The mixture A₆B₅ in a one-dimensional trap, with contact forces

Six bosons A of mass 3 and five bosons B of mass 1 move in ℝ, each with p²/2m + ½mx² (ħ = ω = 1). A pair at distance r has V = −0.5δ(r) for AA, V = 0.25δ(r) for AB and V = 0.25δ(r) for BB. E is the ground-state energy.

Bounds, including those on the pairs' levels, are rounded outwards (lower ones down, upper ones up). The gap and percentages come from the printed numbers.

The total mass is 18 + 5 = 23. Post's identity makes H − 1/2 a sum of pair terms ½wp² + ½kr² + V, with k = mm′/23 and w = (m + m′)²/(23mm′). For gδ(r) the lowest level is η√(wk), where 2Γ(¾ − η/2)/Γ(¼ − η/2) = −γ and γ = g/(w³k)^¼.
pair | number | k | w | √(wk) | γ | η | level ≥
AA | 15 | 9/23 | 4/23 | 0.26087 | −2.34743 | −2.71196 | −0.7075
AB | 30 | 3/23 | 16/69 | 0.1739 | 1.245 | 0.9520 | 0.1655
BB | 10 | 1/23 | 4/23 | 0.08696 | 2.033 | 1.0884 | 0.0946
So E ≥ 0.5 − 15 × 0.7075 + 30 × 0.1655 + 10 × 0.0946 = −4.2015.

The internal kinetic energy of A₆ and B₅ can be reshared, since any normalized mix of pᵢ − P/N, pⱼ − P′/N′ and two species' relative momentum is conjugate to r, with P and P′ their total momenta. A share s from N bosons of total mass M gives like pairs w = 4s/M, and n unlike pairs √w = Σ√(s(N − 1)²/Mn) + √((M + M′)²/23MM′n). A gives 0.994 (was 18/23) to AA and 0.006 (was 5/23) to AB; B gives 0.761 (was 18/23) to AB and 0.239 (was 5/23) to BB (20 ms to optimize).
pair | w, rounded down | √(wk) | γ | η | level ≥
AA | 0.994 × 2/9 ≥ 0.22088 | 0.29399 | −1.96211 | −1.86535 | −0.5484
AB | [√(0.006 × 5/108) + √(0.761 × 8/75) + √(23/2700)]² ≥ 0.15513 | 0.1422 | 1.683 | 1.0361 | 0.1473
BB | 0.239 × 4/5 ≥ 0.19120 | 0.09118 | 1.8935 | 1.0689 | 0.0974
Now E ≥ 0.5 − 15 × 0.5484 + 30 × 0.1473 + 10 × 0.0974 = −2.3330.

From above take exp(−½Σar²), with a = 2.3 for AA, 0.07 for AB and 0.018 for BB. A pair has ⟨r²⟩ = (1/2)R and ⟨δ⟩ = 1/√(πR), where R is its resistance in a network of conductances a. Modes within A have stiffness 6 × 2.3 + 5 × 0.07 = 14.15 and within B have stiffness 6 × 0.07 + 5 × 0.018 = 0.51. Energies are rounded up.
pair | R | (1/4)a(1/m + 1/m′) | (1/4)kR | ⟨V⟩ | all such pairs
AA | 2/14.15 ≈ 0.14134 | 0.3834 | 0.0139 | −0.7503 | −5.2950
AB | (5/6)/14.15 + (4/5)/0.51 + 1/2.100 ≈ 2.1037 | 0.0234 | 0.0686 | 0.0973 | 5.6790
BB | 2/0.51 ≈ 3.922 | 0.0090 | 0.0427 | 0.0713 | 1.2300
With the centre of mass, E ≤ 2.1140.

So −2.3330 ≤ E ≤ 2.1140. The gap 4.4470 is 30% of the trial state's Σ|⟨V⟩| = 14.9, and resharing closed 30% of Post's. Gaussians of the unrounded widths overshoot the reshared levels by totals of 3.0402 for AA, 1.1111 for AB and 0.2879 for BB, leaving 0.0078 for the trial state's extra kinetic energy and rounding. Attraction wins, as E is below the free 5.5. Without the trap this state has internal energy −1.079 or less, so some of the atoms bind by themselves.

Changing only AB gives:
V for AB | A's share to AB | Post | reshared | upper
−0.25δ(r) | 0.06 | −12.584 | −11.491 | −5.625
0.125δ(r) | 0.004 | −5.108 | −3.121 | 0.573
0.5δ(r) | 0.012 | −3.209 | −1.538 | 4.804